Building the Kantorovich potential of three electrons on 11 sites of a honeycomb lattice

A finite lattice model has three electrons, at most one per site. Along two unit vectors at 60°, the sites are A (3,0), B (1,1), C (4,1), D (1,2), E (2,2), F (0,3), G (2,3), H (3,3), J (0,4), K (1,4), L (1,5):

     A
  B     C
   D E
  F   G H
   J K
      L

The Coulomb pair energy 36/r is rounded to w = 36, 21, 18, 14, 12, 10, 10, 9, 8 at squared distances r² = 1, 3, 4, 7, 9, 12, 13, 16, 19. The mean occupations are ρ = A 0.2, B 0.1, C 0.3, D 0.2, E 0.2, F 0.2, G 0.3, H 0.4, J 0.3, K 0.3, L 0.5. A plan is a mixture of configurations (lists of occupied sites) with these means, and V is the least mean repulsion of any plan. No quantum state with these occupations has less.

The pair energies are
   B  C  D  E  F  G  H  J  K  L
A 21 21 18 21 12 14 12 10 10  8
B    12 36 21 21 14 10 14 12  9
C       14 21 10 18 21 10 12 10
D          36 36 21 14 21 18 12
E             21 36 21 18 21 14
F                18 12 36 21 14
G                   36 21 36 21
H                      14 21 18
J                         36 21
K                            36

Given any potential u on the sites, call a configuration's repulsion minus its sum of u its net energy. If c is the lowest of the 165 net energies, averaging gives V ≥ c + Σ u_i ρ_i. Start from u = 0. The lowest configuration is BCL, so V ≥ c = 12 + 9 + 10 = 31.

If every lowest configuration has at most k electrons in a set S, but ρ(S) > k, raising u on S by δ gains δ(ρ(S) − k), until a fuller configuration ties. Each step scans many sets for an S with a large gain. It lists the configurations that are lowest, then one that ties with them soonest and its present net energy. A site written twice counts double, and is raised by 2δ.
1. S = DEGHK has ρ = 1.4 but gets none from BCL. AFH has 1 there, at 36, so δ = 5. Now u = (0, 0, 0, 5, 5, 0, 5, 5, 0, 5, 0), c = 31, V ≥ 38.
2. S = EGJKL has ρ = 1.6 but gets at most 1 from AFH, AHJ, BCK, BCL, CDL. AEL has 2 there, at 43 − 5 = 38, so δ = 7. Now u = (0, 0, 0, 5, 12, 0, 12, 5, 7, 12, 7), c = 24, V ≥ 42.2.
3. S = DEFGHK has ρ = 1.6 but gets at most 1 from AEL, AGL, AHJ, BCK, BCL, CDL. AHK has 2 there, at 43 − 5 − 12 = 26, so δ = 2. Now u = (0, 0, 0, 7, 14, 2, 14, 7, 7, 14, 7), c = 22, V ≥ 43.4.
4. S = CEFGHJKL has ρ = 2.5 but gets 2 from AEL, AGL, AHJ, AHK, BCK, BHK, CDL. CEL has 3 there, at 45 − 14 − 7 = 24, so δ = 2. Now u = (0, 0, 2, 7, 16, 4, 16, 9, 9, 16, 9), c = 18, V ≥ 44.4.
5. S = DEFGJK has ρ = 1.5 but gets 1 from AEL, AGL, AHJ, AHK, BCK, BHK, CDL, CEL. CDK has 2 there, at 44 − 2 − 7 − 16 = 19, so δ = 1. Now u = (0, 0, 2, 8, 17, 5, 17, 9, 10, 17, 9), c = 17, V ≥ 44.9.
6. S = CGHJKL has ρ = 2.1 but gets at most 2 from AEL, AGL, AHJ, AHK, BCK, BHK, CDK, CDL, CEL, EHJ, EJL. CGJ has 3 there, at 49 − 2 − 17 − 10 = 20, so δ = 3. Now u = (0, 0, 5, 8, 17, 5, 20, 12, 13, 20, 12), c = 11, V ≥ 45.2.
7. S = F has ρ = 0.2 but gets none from AGL, AHJ, AHK, BCK, BHK, CDK, CDL, CEL, CGJ, CJL, EHJ, EJL. CFL has 1 there, at 34 − 5 − 5 − 12 = 12, so δ = 1. Now u = (0, 0, 5, 8, 17, 6, 20, 12, 13, 20, 12), c = 11, V ≥ 45.4.
8. S = DFGHJKL has ρ = 2.2 but gets at most 2 from AGL, AHJ, AHK, BCK, BHK, CDK, CDL, CEL, CFL, CGJ, CJL, EHJ, EJL. DHL has 3 there, at 44 − 8 − 12 − 12 = 12, so δ = 1. Now u = (0, 0, 5, 9, 17, 7, 21, 13, 14, 21, 13), c = 9, V ≥ 45.6.
9. S = DEFFGGHJKKL has ρ = 3.2 but gets at most 3 from AGL, AHJ, AHK, BHK, CDK, CDL, CFL, CGJ, CJL, DHL, EHJ, EJL. CFK has 4 there, at 43 − 5 − 7 − 21 = 10, so δ = 1. Now u = (0, 0, 5, 10, 18, 9, 23, 14, 15, 23, 14), c = 6, V ≥ 45.8.

The lowest configurations can now be mixed into ρ, and such a plan attains the bound:
probability | configuration | repulsion | sum of u
0.2 | AGL | 14 + 8 + 21 = 43 | 37
0.2 | CFK | 10 + 12 + 21 = 43 | 37
0.2 | DHL | 14 + 12 + 18 = 44 | 38
0.1 | BHK | 10 + 12 + 21 = 43 | 37
0.1 | CGJ | 18 + 10 + 21 = 49 | 43
0.1 | EHJ | 21 + 18 + 14 = 53 | 47
0.1 | EJL | 18 + 14 + 21 = 53 | 47
Hence V = 0.2·43 + 0.2·43 + 0.2·44 + 0.1·43 + 0.1·49 + 0.1·53 + 0.1·53 = 45.8, which is 32.28 below the mean field, Σ_{i<j} w_ij ρ_i ρ_j = 78.08. Relative to that 32.28, the gap was 46% initially, 11% after step 2, 2.8% after step 5, 1.2% after step 7 and 0.62% after step 8.

Other starting points would have given:
trial potential | u, rounded | lowest | V ≥ | gap
the Hartree potential Σ_{j≠i} w_ij ρ_j | 38, 44, 40, 55, 62, 53, 67, 49, 55, 67, 44 | BEK, EFK | 37.3 | 26%
the Fermi–Amaldi potential, 2/3 of Σ_{j≠i} w_ij ρ_j | 25, 29, 27, 37, 41, 35, 44, 33, 36, 45, 29 | BCK, CDK | 38.8 | 22%
the potential of ρ less the one unit of charge nearest the site (its own first) | 21, 23, 25, 31, 38, 29, 41, 32, 32, 42, 29 | BCK, BHK, CDK | 41.4 | 14%